Boundary terms in a cluster bound for the extended Hubbard model of poly(3,4-thienylene)

An infinite chain of C4H2S units is modelled by one π orbital on each of the sites A, B, C, D (carbon); E (sulfur). Each cell's bonds, with the far end's cell offset in brackets, are of four types:
  α: A–B, C–D, with t = 2.6
  β: B–C, with t = 2.2
  γ: C–B(1), with t = 2.2
  δ: A–E, D–E, with t = 1.7
Coordination numbers are 2 for A, D and E, and 3 for B and C.

  H = Σ_bonds [−t T_ij + V q_i q_j] + Σ_sites (U/2) q_i²,

with T_ij = Σ_σ (c†_iσ c_jσ + h.c.) and q_i = n_i − Z_i. Here V = 2 and U = 8; Z = 1 on A, B, C and D; Z = 2 on E. Energies are in eV. There are n = 7/5 electrons per site, or 7 per cell (the neutral chain has 6 per cell, so it is doped), and e is the ground-state energy per site.

Take the cluster B0 C0 D0 E0 B1, with sites numbered 1 to 5 in that order. Sites are named by position, so B1 is site B of cell 1. Which equalities between the means of equivalent operators raise its lower bound on e most, once the weights of H's own terms are optimized?

Bounds are rounded outwards (lower ones down, upper ones up). Gaps and percentages come from the printed numbers.

Averaging a ground state over the lattice's symmetries keeps its energy and gives equivalent terms equal means. The equivalent sites are A ~ D and B ~ C. So if a cluster operator h has the same total coefficient, for each type of term, as one cell of H − μ Σ q_i, then 5e − μ = ⟨h⟩, which is at least the lowest level λ of h over all sectors of particle number and Sᶻ. Each bound has its own best μ, and a cluster's means refer to a mixture of the lowest states of h with the right density. The cluster has the bonds α 23, β 12, γ 25, δ 34. Equal weights give
  h = −5.2 T_23 − 2.2(T_12 + T_25) − 3.4 T_34 + 8 q_3² + (8/3)(q_1² + q_2² + q_5²) + 4 q_4² + 4(q_2 q_3 + q_3 q_4) + 2(q_1 q_2 + q_2 q_5) − μ[2 q_3 + (2/3)(q_1 + q_2 + q_5) + q_4],
and e ≥ −1.4899 at μ ≈ 3.00. The largest sector has 100 states. Some of the means that should agree are (uncertified)
  q_1² 0.352, q_2² 0.448, q_5² 0.352;
  q_1 0.318, q_2 −0.081, q_5 0.318.
The optimized weights, at μ = 4.19, round to
  h = −5.2 T_23 − 2.2 T_12 − 2.2 T_25 − 3.4 T_34 + 8 q_3² + 0.22 q_1² + 7.56 q_2² + 0.22 q_5² + 4 q_4² + 4 q_2 q_3 + 2 q_1 q_2 + 2 q_2 q_5 + 4 q_3 q_4 − 8.38 q_3 − 0.4 q_1 − 7.57 q_2 − 0.41 q_5 − 4.19 q_4.
With 0, 1, 2, … electrons the lowest levels are about 73.14, 40.78, 16.75, 1.41, −7.96, −10.300, −10.298, −10.296, −10.290, −5.06, 7.24. The proved minimum gives e ≥ [−10.3005 + 4.19]/5 = −1.2221. A separate certificate, not shown, has less rounded coefficients, and its own minimum over all particle numbers gives −1.2213.

Upper bounds come from trial states. Uncorrelated sites, filled at random so as to minimize just the on-site terms, have energy 0.9. A Hartree–Fock state (local spins up to 0.24, a net spin of 0.10 per site) gives e ≤ −0.8543. Matrix-product states of bond dimension 16, 40 and 100 give e ≤ −0.9643, −0.9694 and −0.9699, the last with Sᶻ = 1/2 per cell. A gap is the distance from a lower bound to −0.9699, relative to the energy 0.9 + 0.9699 = 1.8699 gained over the uncorrelated sites.

If operators F and G are equivalent in the lattice, a multiple of F − G may be added to h, and the best one forces ⟨F⟩ = ⟨G⟩. We write S_i for the spin at i, X_ij = Σ_σ (c†_iσ c_jσ + h.c.)(n_i,−σ − ½), Y_ij = Σ_σ (c†_iσ c_jσ + h.c.)(n_i,−σ − n_j,−σ)², S_ij = ½ c†_i σ c_j + h.c. (σ being the Pauli matrices) and R_kij = c†_k↑ c†_k↓ (c_i↓ c_j↑ + c_j↓ c_i↑) + h.c. For the five types of operator whose means disagree most, among simple ones on up to three orbitals, imposing just the most violated relation gives
  T_14 − T_24, with mean 0.661: e ≥ −1.1564;
  X_41 − X_42, with mean 0.316: e ≥ −1.1594;
  q_2² T_14 − q_1² T_24, with mean 0.295: e ≥ −1.1774;
  Y_14 − Y_24, with mean 0.279: e ≥ −1.1759;
  q_2 T_14 − q_1 T_24, with mean 0.240: e ≥ −1.1871.
Each step below makes such trials and keeps the best, reoptimizing all coefficients. An arrow is a translation, and ~ another symmetry.
step | F | G | their sites | ⟨F⟩, ⟨G⟩ before | both after | lower bound | its rise as a share of the starting gap
1 | T_14 | T_24 | B0 E0 ~ C0 E0 | 0.224, −0.437 | −0.186 | −1.1564 | 26%
2 | X_24 | X_14 | C0 E0 ~ B0 E0 | 0.002, −0.054 | −0.006 | −1.1519 | 1.8%
3 | X_25 | X_52 | C0 B1 ~ B1 C0 | 0.126, 0.100 | 0.119 | −1.1513 | 0.2%
4 | X_21 | X_12 | C0 B0 ~ B0 C0 | 0.125, 0.103 | 0.119 | −1.1509 | 0.2%
5 | S_2·S_14 | S_1·S_24 | C0 B0 E0 ~ B0 C0 E0 | 0.046, 0.036 | 0.042 | −1.1505 | 0.2%
6 | R_214 | R_124 | C0 B0 E0 ~ B0 C0 E0 | −0.036, −0.049 | −0.042 | −1.1499 | 0.2%
7 | q_2 q_4² | q_1 q_4² | C0 E0 ~ B0 E0 | 0.019, 0.012 | 0.018 | −1.1493 | 0.2%
8 | q_2 q_5² | q_5 q_2² | C0 B1 ~ B1 C0 | 0.042, 0.036 | 0.039 | −1.1490 | 0.1%
9 | q_1² T_24 | q_2² T_14 | B0 C0 E0 ~ C0 B0 E0 | −0.077, −0.083 | −0.081 | −1.1489 | 0.04%

Optimizing the weights of H's terms imposes 4 relations and gives −1.2213. Whole families, with P_ij = c†_i↑ c†_i↓ c_j↓ c_j↑ + h.c., add to that:
family | more relations | lower bound | share of that gap closed
+ X_ij | 4 | −1.1539 | 27%
+ T_ij | 1 | −1.1564 | 26%
+ Y_ij | 1 | −1.1759 | 18%
+ q_k² T_ij | 1 | −1.1774 | 17%
+ S_k·S_ij | 1 | −1.1843 | 15%
+ q_k T_ij | 1 | −1.1871 | 14%
+ R_kij | 1 | −1.1948 | 11%
+ S_i·S_j | 1 | −1.2084 | 5.1%
+ q_i q_j² | 4 | −1.2148 | 2.6%
+ q_k² S_i·S_j | 1 | −1.2160 | 2.1%
+ q_k S_i·S_j | 1 | −1.2182 | 1.2%
+ P_ij | 1 | −1.2207 | 0.2%
+ q_i² q_j² | 1 | −1.2209 | 0.2%
+ q_i q_j | 1 | −1.2209 | 0.2%
+ the families on up to two orbitals together | 14 | −1.1502 | 28%
+ the families on up to three orbitals together | 20 | −1.1486 | 29%
The first eight families' largest mismatches at the optimized weights are X_41 0.108 against X_42 −0.208; T_14 0.224 against T_24 −0.437; Y_14 0.075 against Y_24 −0.204; q_2² T_14 0.102 against q_1² T_24 −0.193; S_2·S_14 0.099 against S_1·S_24 −0.039; q_2 T_14 0.104 against q_1 T_24 −0.136; R_124 0.042 against R_214 −0.079; S_1·S_4 −0.005 against S_2·S_4 −0.033.
The last row took 0.5 s from a warm start, and the nine chosen relations reach 99.6% of its gain over their starting point.

The gap 0.1787 of the best bound splits among the terms of H by the difference of their uncertified means:
term | coefficient per site | mean in the bound | in the best trial state | part of the gap
q_i² on A and D | 1.6 | 0.411 | 0.402 | −0.014
q_i² on B and C | 1.6 | 0.429 | 0.433 | 0.006
q_i² on E | 0.8 | 0.081 | 0.083 | 0.002
T_ij on α bonds | −1.04 | 1.224 | 1.162 | 0.064
q_i q_j on α bonds | 0.8 | −0.108 | −0.102 | 0.005
T_ij on β bonds | −0.44 | 0.917 | 0.810 | 0.047
q_i q_j on β bonds | 0.4 | −0.090 | −0.070 | 0.008
T_ij on γ bonds | −0.44 | 0.988 | 0.854 | 0.059
q_i q_j on γ bonds | 0.4 | −0.102 | −0.082 | 0.008
T_ij on δ bonds | −0.68 | 0.342 | 0.354 | −0.008
q_i q_j on δ bonds | 0.8 | −0.062 | −0.060 | 0.002

Result: −1.1486 ≤ e ≤ −0.9699 eV, a gap of 9.6%. The lower bound comes from adding the families on up to three orbitals together, by a separate certificate that is not shown. The best mean-field energy found, −0.8543, is too high by 0.1156 to 0.2943.